Order of two Bloch levels at k = (0, 1, 0) in a base-centred orthorhombic lattice with space group Cmcm

A particle in the infinite continuum has H = −∇² + V, with

V = −2 C₁ + 1.5 C₂
C₁ = cos x cos y
C₂ = cos x sin y sin z

The coordinates are the phases bᵢ·r of the conventional cell's reciprocal basis, so ∇² = ∂x² + 0.75∂y² + 1.25∂z², with energies in units of ħ²b₁²/2m. Reciprocal vectors G = (h, j, l) have integer entries with h + j even, and |G|² = h² + 0.75j² + 1.25l².

At Bloch vector k = (0, 1, 0), sector A is even under (x, y, z) → (−x, y, z), (x, −y, z + π) and (x, y, −z + π). Sector B is even under (−x, y, z), and odd under (−x, −y, −z) and (x, −y, z + π). Bound their lowest levels, E_A and E_B, and Δ = E_B − E_A.

Bounds are rounded outwards (lower ones down, upper ones up). Percentages and bounds on Δ come from the printed numbers.

Term by term V ≥ −(2×1 + 1.5×1) = −3.5, and subdividing the cell proves V ≥ v = −2.51.

Sector A has symmetrized waves of kinetic energy 0.75, 1, 2, …, of which seven are needed.

function | kinetic energy t | mean square
f₁ = cos y | 0.75 | 1/2
f₂ = cos x | 1 | 1/2
f₃ = sin y sin z | 2 | 1/4
f₄ = cos x cos 2y | 4 | 1/4
f₅ = cos 2x cos y | 4.75 | 1/4
f₆ = cos x sin 2y sin z | 5.25 | 1/8
f₇ = cos 2x sin y sin z | 6 | 1/8

C₁f₁ = (1/2) f₂ + (1/2) f₄
C₂f₁ = (1/2) f₆
Vf₁ = −f₂ − f₄ + 0.75 f₆
C₁f₂ = (1/2) f₁ + (1/2) f₅
C₂f₂ = (1/2) f₃ + (1/2) f₇
Vf₂ = −f₁ + 0.75 f₃ − f₅ + 0.75 f₇

So f₁ has energy θ = 0.75, and squared couplings (after normalization) w₂ = 1² = 1, w₄ = 1²/2 = 0.5 and w₆ = 0.75²/4 = 0.140625. Orthogonal to f₁ and f₂, H ≥ t + v ≥ 2 − 2.51 = −0.51. So E = −0.83 is a lower bound if the Schur complement of H − E on f₁ and f₂ is nonnegative. Each other function lowers that by at most the product of its couplings over t + v − E, which leaves 1/2 × [[a, b], [b, c]], with
a = 1.58 − 0.5/2.32 − 0.140625/3.57 ≥ 1.325
c = 1.83 − 0.28125/0.32 − 0.5/3.07 − 0.140625/4.32 ≥ 0.755
b = −1
As a > 0 and ac ≥ b², E_A ≥ −0.83. From above, f₁ + u f₂ has energy (0.75 − 2 u + u²)/(1 + u²), and u = 0.88 gives E_A ≤ −0.13.

Sector B starts at t = 0.75, 2, 2.25, …, of which nine are needed.

function | t | mean square
g₁ = sin y | 0.75 | 1/2
g₂ = cos y sin z | 2 | 1/4
g₃ = cos x sin z | 2.25 | 1/4
g₄ = cos x sin 2y | 4 | 1/4
g₅ = cos 2x sin y | 4.75 | 1/4
g₆ = cos x cos 2y sin z | 5.25 | 1/8
g₇ = sin y cos 2z | 5.75 | 1/4
g₈ = cos 2x cos y sin z | 6 | 1/8
g₉ = cos 2x sin y cos 2z | 9.75 | 1/8

C₁g₁ = (1/2) g₄
C₂g₁ = (1/2) g₃ − (1/2) g₆
Vg₁ = 0.75 g₃ − g₄ − 0.75 g₆
C₁g₃ = (1/2) g₂ + (1/2) g₈
C₂g₃ = (1/4) g₁ + (1/4) g₅ − (1/4) g₇ − (1/4) g₉
Vg₃ = 0.375 g₁ − g₂ + 0.375 g₅ − 0.375 g₇ − g₈ − 0.375 g₉

Here θ = 0.75, and w₃ = 0.75²/2 = 0.28125, w₄ = 1²/2 = 0.5 and w₆ = 0.75²/4 = 0.140625. Keeping g₁ and g₃, with E = −0.88 below 2 − 2.51:
a = 1.63 − 0.5/2.37 − 0.140625/3.62 ≥ 1.38
c = 1.565 − 0.5/0.37 − 0.0703125/3.12 − 0.0703125/4.12 − 0.25/4.37 − (9/256)/8.12 ≥ 0.112
b = 0.375
As a > 0 and ac ≥ b², E_B ≥ −0.88. From above, g₁ + u g₃ has energy (0.75 + 0.75 u + 1.125 u²)/(1 + 0.5 u²), and u = −0.45 gives E_B ≤ 0.59.

So far −0.75 ≤ Δ ≤ 1.42, which leaves the order open. Now let P project on a sector's n functions of least kinetic energy, listed above or not. Ritz's upper bound ignores the rest. Schur's lower bound keeps the couplings to them, but lowers V to −2.51 among them. Aronszajn's lowers W = V + 2.51 ≥ 0 to WP(PWP)⁻¹PW, and also bounds the second level, which Temple's inequality needs.

sector | n | Ritz (upper) | Schur | Aronszajn | Temple | (upper − best lower)/splitting | time
A | 1 | 0.75 | −1.92 | −1.55 | no bound | 359% | 4 ms
A | 3 | −0.19 | −0.45 | −0.41 | −0.78 | 34% | 4 ms
A | 7 | −0.324 | −0.347 | −0.345 | −0.384 | 3.3% | 4 ms
A | 16 | −0.33807 | −0.33905 | −0.33902 | −0.34401 | 0.15% | 5 ms
A | 36 | −0.3388966 | −0.3388981 | −0.3388981 | −0.3389148 | 0.00023% | 6 ms
B | 1 | 0.75 | −0.55 | −0.52 | no bound | 198% | 4 ms
B | 3 | 0.50 | 0.07 | 0.14 | −0.89 | 56% | 4 ms
B | 7 | 0.329 | 0.282 | 0.289 | 0.122 | 6.2% | 4 ms
B | 18 | 0.30130 | 0.30114 | 0.30115 | 0.29922 | 0.023% | 5 ms
B | 40 | 0.30117323 | 0.30117267 | 0.30117268 | 0.30115901 | 8.6×10⁻⁵% | 7 ms

Hence 0.64006928 ≤ Δ ≤ 0.64007133, and A is lower. Among all the levels at this k (uncertified), E_A is band 1 and E_B is band 2.

First-order perturbation theory gives Δ = 0, missing the splitting. Second order gives 0.75 − 1/0.25 − 0.5/3.25 − 0.140625/4.5 ≈ −3.435 for A, which is provably too low, by about 484% of |Δ|. For B it gives 0.75 − 0.28125/1.5 − 0.5/3.25 − 0.140625/4.5 ≈ 0.377, which is provably too high, by about 12% of |Δ|.

Against E_A ≈ −0.33890, at n = 7 the Ritz value, −0.32415, is 0.01475 too high and the Schur bound, −0.34673, is 0.00783 too low. The omitted part of the state has mean kinetic energy 6.5 and mean potential −0.4 (uncertified), where the bound assumes −2.51. Giving every omitted function the least of their kinetic energies, 6, makes the Schur bound −0.35040, which multiplies its error by 1.5. Using the floor −3.5 instead makes the Schur bound −0.35405, which multiplies its error by 1.9.